The least kinetic energy at given moments

(a) A state of a particle on the line has ⟨x⟩ = 4/9, ⟨x²⟩ = 11/18, ⟨x³⟩ = 2/3, ⟨x⁴⟩ = 13/12, ⟨x⁵⟩ = 5/3 and ⟨x⁶⟩ = 25/8. Bound the least possible value T of ‖∇ψ‖² for such a state, with ‖ψ‖ = 1.
(b) As in (a), with ⟨x⟩ = 4/17, ⟨x²⟩ = 19/68, ⟨x³⟩ = 3/17, ⟨x⁴⟩ = 63/272, ⟨x⁵⟩ = 15/68 and ⟨x⁶⟩ = 345/1088.

Bounds are rounded outwards (lower ones down, upper ones up). Gaps and percentages come from the rounded numbers as printed.

(a) Every real W(x) gives T ≥ ⟨W′ − W²⟩. For W = ΣaᵢWᵢ that is a·b − a·Ma, with bᵢ = ⟨Wᵢ′⟩ and Mᵢⱼ = ⟨WᵢWⱼ⟩, and it is largest at Ma = b/2.

Take W₁ = 1:
  b₁ = 0
  M₁₁ = 1
That gains nothing.

Add W₂ = x:
  b₂ = 1
  M₁₂ = ⟨x⟩ = 4/9
  M₂₂ = ⟨x²⟩ = 11/18
The best field is W = 81x/67 − 36/67, so T ≥ ((81/67)·1)/2 = 81/134 > 0.60447.

Add W₃ = x²:
  b₃ = ⟨2x⟩ = 8/9
  M₁₃ = ⟨x²⟩ = 11/18
  M₂₃ = ⟨x³⟩ = 2/3
  M₃₃ = ⟨x⁴⟩ = 13/12
The best field is W = −40x²/401 + 523x/401 − 208/401, so T ≥ ((523/401)·1 − (40/401)·(8/9))/2 = 4387/7218 > 0.60778.

Add W₄ = x³:
  b₄ = ⟨3x²⟩ = 11/6
  M₁₄ = ⟨x³⟩ = 2/3
  M₂₄ = ⟨x⁴⟩ = 13/12
  M₃₄ = ⟨x⁵⟩ = 5/3
  M₄₄ = ⟨x⁶⟩ = 25/8
The best field is W = 76x³/1965 − 104x²/655 + 843x/655 − 328/655, so T ≥ ((843/655)·1 − (104/655)·(8/9) + (76/1965)·(11/6))/2 = 797/1310 > 0.60839.

The given moments are those of ψ = (1 + x/2)φ with φ = e^(−x²/2), as follows from x being Gaussian with mean 0 and variance 1/2 under φ². In those averages
  norm = ⟨x²/4 + x + 1⟩ = 1/8 + 1 = 9/8
  kinetic = ⟨x⁴/4 + x³ + x²/2 − x + 1/4⟩ = 3/16 + 1/4 + 1/4 = 11/16
so T ≤ (11/16)/(9/8) = 11/18 < 0.61112.

So 0.60839 ≤ T ≤ 0.61112, a gap of 0.45% of the upper bound. The successive lower bounds 0.60447, 0.60778 and 0.60839 reach 98.9%, 99.45% and 99.55% of it.

(b) Take W₁ = 1:
  b₁ = 0
  M₁₁ = 1
That gains nothing.

Add W₂ = x:
  b₂ = 1
  M₁₂ = ⟨x⟩ = 4/17
  M₂₂ = ⟨x²⟩ = 19/68
The best field is W = 578x/259 − 136/259, so T ≥ ((578/259)·1)/2 = 289/259 > 1.115830.

Add W₃ = x²:
  b₃ = ⟨2x⟩ = 8/17
  M₁₃ = ⟨x²⟩ = 19/68
  M₂₃ = ⟨x³⟩ = 3/17
  M₃₃ = ⟨x⁴⟩ = 63/272
The best field is W = −416x²/3481 + 7974x/3481 − 1760/3481, so T ≥ ((7974/3481)·1 − (416/3481)·(8/17))/2 = 66115/59177 > 1.117241.

Add W₄ = x³:
  b₄ = ⟨3x²⟩ = 57/68
  M₁₄ = ⟨x³⟩ = 3/17
  M₂₄ = ⟨x⁴⟩ = 63/272
  M₃₄ = ⟨x⁵⟩ = 15/68
  M₄₄ = ⟨x⁶⟩ = 345/1088
The best field is W = 2608x³/40493 − 6880x²/40493 + 91554x/40493 − 20080/40493, so T ≥ ((91554/40493)·1 − (6880/40493)·(8/17) + (2608/40493)·(57/68))/2 > 1.117507.

The given moments are those of ψ = (1 + x/2)φ with φ = e^(−x²), as follows from x being Gaussian with mean 0 and variance 1/4 under φ². In those averages
  norm = ⟨x²/4 + x + 1⟩ = 1/16 + 1 = 17/16
  kinetic = ⟨x⁴ + 4x³ + 3x² − 2x + 1/4⟩ = 3/16 + 3/4 + 1/4 = 19/16
so T ≤ (19/16)/(17/16) = 19/17 < 1.117648.

So 1.117507 ≤ T ≤ 1.117648, a gap of 0.013% of the upper bound. The successive lower bounds 1.115830, 1.117241 and 1.117507 reach 99.84%, 99.964% and 99.987% of it.